Entropy of the four-colouring problem on a two-dimensional net with coordination 4 and 6

The infinite net has sites A, B, C and D in each cell (x,y). The bonds are A–A(0,1), A–B, A–C, A–C(0,−1), A–D(−1,−1), B–C, B–D, B–D(0,−1), C–D, D–D(0,1) and their translates, where a bare letter means cell 0. Each site has one of the colours a, b, c, d, and δᵢⱼ is 1 for equal colours and 0 otherwise. The Boltzmann weight has a factor (1 − δᵢⱼ) for each bond. Z sums these weights on a box of N sites with free boundaries. Bound p = lim (ln Z)/N, the entropy per site.

Bounds are rounded outwards (lower ones down, upper ones up). Gaps and percentages come from the printed numbers.

Label sublattices by y mod 3, and give the states a, b, c, d independent probabilities (0, 1/2, 1/2, 0) on A₀, B₂, C₁ and D₀; (0, 0, 0, 1) on A₁, B₀, C₂ and D₁; (1, 0, 0, 0) on A₂, B₁, C₀ and D₂, which breaks no exclusion. No state has an entropy above p, so p ≥ 0.2310.

Order the sites by y, then x, then letter, and write the weight as a product of one factor W per site, which depends on that site and on a few earlier ones, its shield. Summing over the last site turns its W into a number R(shield), and so on backwards, so each site multiplies Z by between min R and max R. Moving a positive factor from some sites in one W to their translates in another leaves p unchanged, and can make R more even. Each site is numbered 0, and its shield 1, 2, … is the first k of its list, but always includes those before the semicolon, with which it interacts.
A: C(0,−1), A(0,−1), D(−1,−1); D(0,−1), D(−1,0), A(1,−1), C(1,−1), D(1,−1)
B: A, D(0,−1); D(−1,0), A(1,−1), C(1,−1), D(1,−1), D(−2,0), A(−1,0)
C: B, A; D(−1,0), D(0,−1), A(1,−1), C(1,−1), D(1,−1), D(−2,0)
D: C, B, D(0,−1); D(−1,0), A, A(1,−1), C(1,−1), D(1,−1)
Shield states are listed up to permuting the colours. States that break an exclusion within the shield cannot occur, and are left out.

With nothing moved, only the sites that interact with site 0 matter.
A: With the exclusion already obeyed on 1–2, W = (1 − δ₀₁)(1 − δ₀₂)(1 − δ₀₃), so R(aba) = R(abb) = 2, R(abc) = 1.
B: W = (1 − δ₀₁)(1 − δ₀₂), so R(aa) = 3, R(ab) = 2.
C: With the exclusion already obeyed on 1–2, W = (1 − δ₀₁)(1 − δ₀₂), and R = 2 always.
D: With the exclusion already obeyed on 1–2 and 2–3, W = (1 − δ₀₁)(1 − δ₀₂)(1 − δ₀₃), so R(aba) = 2, R(abc) = 1.
Hence 1 × 2 × 2 × 1 ≤ e^(4p) ≤ 2 × 3 × 2 × 2, and 0.346 ≤ p ≤ 0.795.

At k = 3, move factors from 1,3 of A to 0,3 of C; 1,3 of C to 0,3 of B; 2,3 of A to 1,3 of B and 2,3 of C to 1,3 of B.
A: With the exclusion already obeyed on 1–2, W = (1 − δ₀₁)(1 − δ₀₂)(1 − δ₀₃) · (1/2)^δ₁₃ · (3/5)^δ₂₃, so R(aba) = R(abc) = 2×1/2 = 1, R(abb) = 2×3/5 = 6/5.
B: W = (1 − δ₀₁)(1 − δ₀₂) · (2/3)^δ₀₃, so R(aaa) = 3, R(aab) = 2/3 + 2 = 8/3, R(aba) = R(abb) = 2, R(abc) = 2/3 + 1 = 5/3.
C: With the exclusion already obeyed on 1–2, W = (1 − δ₀₁)(1 − δ₀₂) · 2^δ₀₃ · (3/2)^δ₁₃ · (5/3)^δ₂₃, so R(aba) = R(abc) = 2×3/2 = 3, R(abb) = 2×5/3 = 10/3.
D: With the exclusion already obeyed on 1–2 and 2–3, W = (1 − δ₀₁)(1 − δ₀₂)(1 − δ₀₃), so R(aba) = 2, R(abc) = 1.
Hence 1 × 5/3 × 3 × 1 ≤ e^(4p) ≤ 6/5 × 3 × 10/3 × 2, and 0.402 ≤ p ≤ 0.795.

At k = 4, move factors from 1,3 of A to 0,3 of C; 1,2 of B to 0,4 of A; 2,4 of C to 0,4 of A; 1,3 of C to 0,3 of B; 1,3 of D to 0,4 of C; 2,3 of A to 1,3 of B and 2,3 of C to 1,3 of B.
A: With the exclusion already obeyed on 1–2 and 1–4, W = (1 − δ₀₁)(1 − δ₀₂)(1 − δ₀₃) · (1/2)^δ₁₃ · (4/7)^δ₂₃, so R(abbb) = R(abbc) = 2×4/7 = 8/7, and otherwise R = 1.
B: W = (1 − δ₀₁)(1 − δ₀₂) · (2/3)^δ₁₂ · (3/4)^δ₀₃ · (7/4)^δ₁₃ · (3/5)^δ₁₃, so R(aaba) = R(aabb) = R(aabc) = 1/2 + 2×2/3 = 11/6, R(abba) = R(abbb) = R(abbc) = 2, R(abca) = R(abcb) = R(abcc) = R(abcd) = 3/4 + 1 = 7/4, and otherwise R = 21/10.
C: With the exclusion already obeyed on 1–2 and 1–4, W = (1 − δ₀₁)(1 − δ₀₂) · 2^(δ₀₃ + δ₀₄) · (3/2)^δ₂₄ · (4/3)^δ₁₃ · (5/3)^δ₂₃, so R(abab) = R(abac) = R(abcd) = 2×2 = 4, R(abbb) = R(abbc) = R(abcc) = 2×5/2 = 5, R(abcb) = 3 + 3/2 = 9/2.
D: With the exclusion already obeyed on 1–2 and 2–3, W = (1 − δ₀₁)(1 − δ₀₂)(1 − δ₀₃) · (1/2)^δ₁₃, and R = 2×1/2 = 1 always.
Hence 1 × 7/4 × 4 × 1 ≤ e^(4p) ≤ 8/7 × 21/10 × 5 × 1, and 0.486 ≤ p ≤ 0.622.

Next, arbitrary moved factors are optimized for each side separately, the lower one by a local search. The upper bound is then the Markov entropy decomposition, which replaces the entropy per site by that of a site given its shield. Gaps are relative to Δ ≈ 0.554, the midpoint of the best bounds.
k | shield states | p ≥ | p ≤ | gap/Δ | time
2 | 8 | 0.346 | 0.795 | 81% | 0.04 s
3 | 13 | 0.402 | 0.795 | 71% | 0.07 s
4 | 36 | 0.486 | 0.622 | 25% | 0.09 s
5 | 93 | 0.509 | 0.594 | 15% | 0.09 s
6 | 296 | 0.509 | 0.594 | 15% | 0.1 s
7 | 972 | 0.523 | 0.585 | 11% | 0.5 s
8 | 3,502 | 0.537 | 0.571 | 6.1% | 6 s

The Bethe approximation, 0.6671, lies 17% of Δ above the best upper bound. At k = 6, the upper bound is 0.795 with nothing moved, no better with one-site factors, 0.598 with pairs and 0.594 with triples, as with all factors.